Density-matrix conditions for the cation of p-xylylene in the Hubbard model

The neutral parent is C₈H₈, with the SMILES C=C1C=CC(=C)C=C1. Its eight carbons, numbered in that order, have one π orbital each, and the eight bonds are 1–2–3–4–5–6, 7–8, 2–8 and 5–7. The Hamiltonian is H = −t Σ hᵢⱼ + U Σ nᵢ↑nᵢ↓, where hᵢⱼ = Σσ (c†ᵢσ cⱼσ + h.c.) hops along a bond. Here t = 1 and U = 2, so energies are in units of t.

We bound E₀, the lowest energy of this finite lattice model with seven π electrons and any spin, by minimizing ⟨H⟩ under conditions that every two-electron density matrix obeys. The dual solutions are verified in interval arithmetic.

Bounds are rounded outwards (lower ones down, upper ones up). Gaps, gains and their percentages come from the printed numbers.

The Hückel levels are ±2.170, ±1.481, ±1 and ±0.311, so seven free electrons leave an open shell, with one in the orbital at −0.311. The best determinant found gives E₀ ≤ −6.698 and a Lanczos vector of spin 1/2 over 3920 determinants gives E₀ ≤ −7.151, a correlation energy of 0.453.

Averaged over spin rotations and the four permutations of the atoms that preserve H, the one- and two-electron density matrices have 334 distinct entries, which fix ⟨H⟩ and are tied by ⟨Σnᵢ⟩ = 7 and ⟨c†c(Σnᵢ − 7)⟩ = 0. Condition D asks for ⟨A†A⟩ ≥ 0 for every combination A of products cc, which gives blocks of 36 singlet and 28 triplet pairs. Alone, it lets all 21 electron pairs take the ground state of two electrons with the one-body terms divided by 6. That energy is at least −0.6598 for a singlet and −0.6086 for a triplet, so E₀ ≥ 21×(−0.6598) = −13.8558. This puts 5.96 electrons in one orbital.

Q does the same for c†c†, and G for c†c less a constant, with 64 charge and 64 spin operators. T1 and T2 ask for ⟨A†A + AA†⟩ ≥ 0 with A made of ccc or of c†cc, in which three-electron terms cancel; T2 has 512 spin-½ and 224 spin-3/2 operators. Symmetry splits the blocks further.

conditions | largest block | seconds | E₀ ≥ | gap/correlation energy
DQ | 14 | 0.3 | −8.021 | 192%
DG | 20 | 0.7 | −7.337 | 41%
DQG | 20 | 0.8 | −7.301 | 33%
DQG + T1 | 47 | 2.4 | −7.228 | 17%
DQG + T2 terms within a bond | 20 | 0.9 | −7.301 | 33%
DQG + T2 terms on any two atoms | 54 | 1.5 | −7.265 | 25%
DQG + T1 + T2 | 144 | 17 | −7.181 | 6.6%
DQG at Sᶻ = ½, without the spin average | 40 | 7.5 | −7.246 | 21%

The optima found violate the missing conditions by these lowest eigenvalues, for A with a unit vector of coefficients over distinct products of spin orbitals.

optimum | Q (singlet, triplet) | G (charge, spin) | T1 (spin ½, 3/2) | T2 (spin ½, 3/2)
D | −2.3, −2.3 | −4.8, −15 | −2.5, −2.5 | −15, −15
DQ | imposed | −0.19, −0.20 | −0.076, −0.039 | −0.28, −0.22
DG | −0.075, −0.0068 | imposed | −0.083, −0.017 | −0.12, −0.024
DQG | imposed | imposed | −0.020, −0.012 | −0.027, −0.022
DQG + T1 | imposed | imposed | imposed | −0.010, −0.011

A most violated T2 operator at the DQG optimum has 2%, 35% and 63% of its weight on one, two and three atoms. Of the 0.120 that T1 and T2 gain together, T1 alone brings 61% and T2 within bonds 0%. Taking one block out of DQG lowers its unrounded bound by 0.177 for G's spin block, 0.111 for D's singlets, 0.048 for G's charge block, 0.035 for Q's singlets, 0.014 for D's triplets and 0.001 for Q's triplets. Some of the uncertified optimal moments compare with the symmetry-averaged trial state's as follows.

moment | DQ | DQG | all five | trial state
⟨n₁⟩ | 0.791 | 0.791 | 0.785 | 0.783
⟨n₂⟩ | 0.899 | 0.900 | 0.899 | 0.898
⟨n₃⟩ | 0.905 | 0.905 | 0.908 | 0.909
⟨n₁↑n₁↓⟩ | 0.019 | 0.042 | 0.052 | 0.055
⟨n₂↑n₂↓⟩ | 0.071 | 0.136 | 0.149 | 0.152
⟨n₃↑n₃↓⟩ | 0.067 | 0.121 | 0.135 | 0.140
⟨h₁₂⟩ | 1.268 | 1.233 | 1.237 | 1.244
⟨h₂₃⟩ | 0.895 | 0.942 | 0.944 | 0.941
⟨h₃₄⟩ | 1.401 | 1.377 | 1.408 | 1.423
⟨S₁·S₂⟩ | −0.470 | −0.253 | −0.232 | −0.229
⟨S₂·S₃⟩ | −0.224 | −0.138 | −0.123 | −0.117
⟨S₃·S₄⟩ | −0.524 | −0.295 | −0.298 | −0.300
natural occupation 3 | 1.934 | 1.892 | 1.912 | 1.927
natural occupation 4 | 0.935 | 0.971 | 0.985 | 0.989
natural occupation 5 | 0.066 | 0.097 | 0.084 | 0.073

As U varies, the first three rungs give these lower bounds.

U | best determinant | trial spin | E₀ ≤ | DQ | DG | DQG | last gap/correlation energy
−4 | −16.506 | 1/2 | −17.629 | −84.947 | −18.820 | −18.767 | 101%
1 | −8.131 | 1/2 | −8.250 | −8.591 | −8.304 | −8.294 | 37%
2 | −6.698 | 1/2 | −7.151 | −8.021 | −7.337 | −7.301 | 33%
4 | −4.506 | 1/2 | −5.629 | −7.397 | −6.190 | −6.088 | 41%
8 | −2.998 | 1/2 | −4.166 | −6.872 | −5.313 | −5.127 | 82%
16 | −2.359 | 1/2 | −3.196 | −6.525 | −4.847 | −4.578 | 165%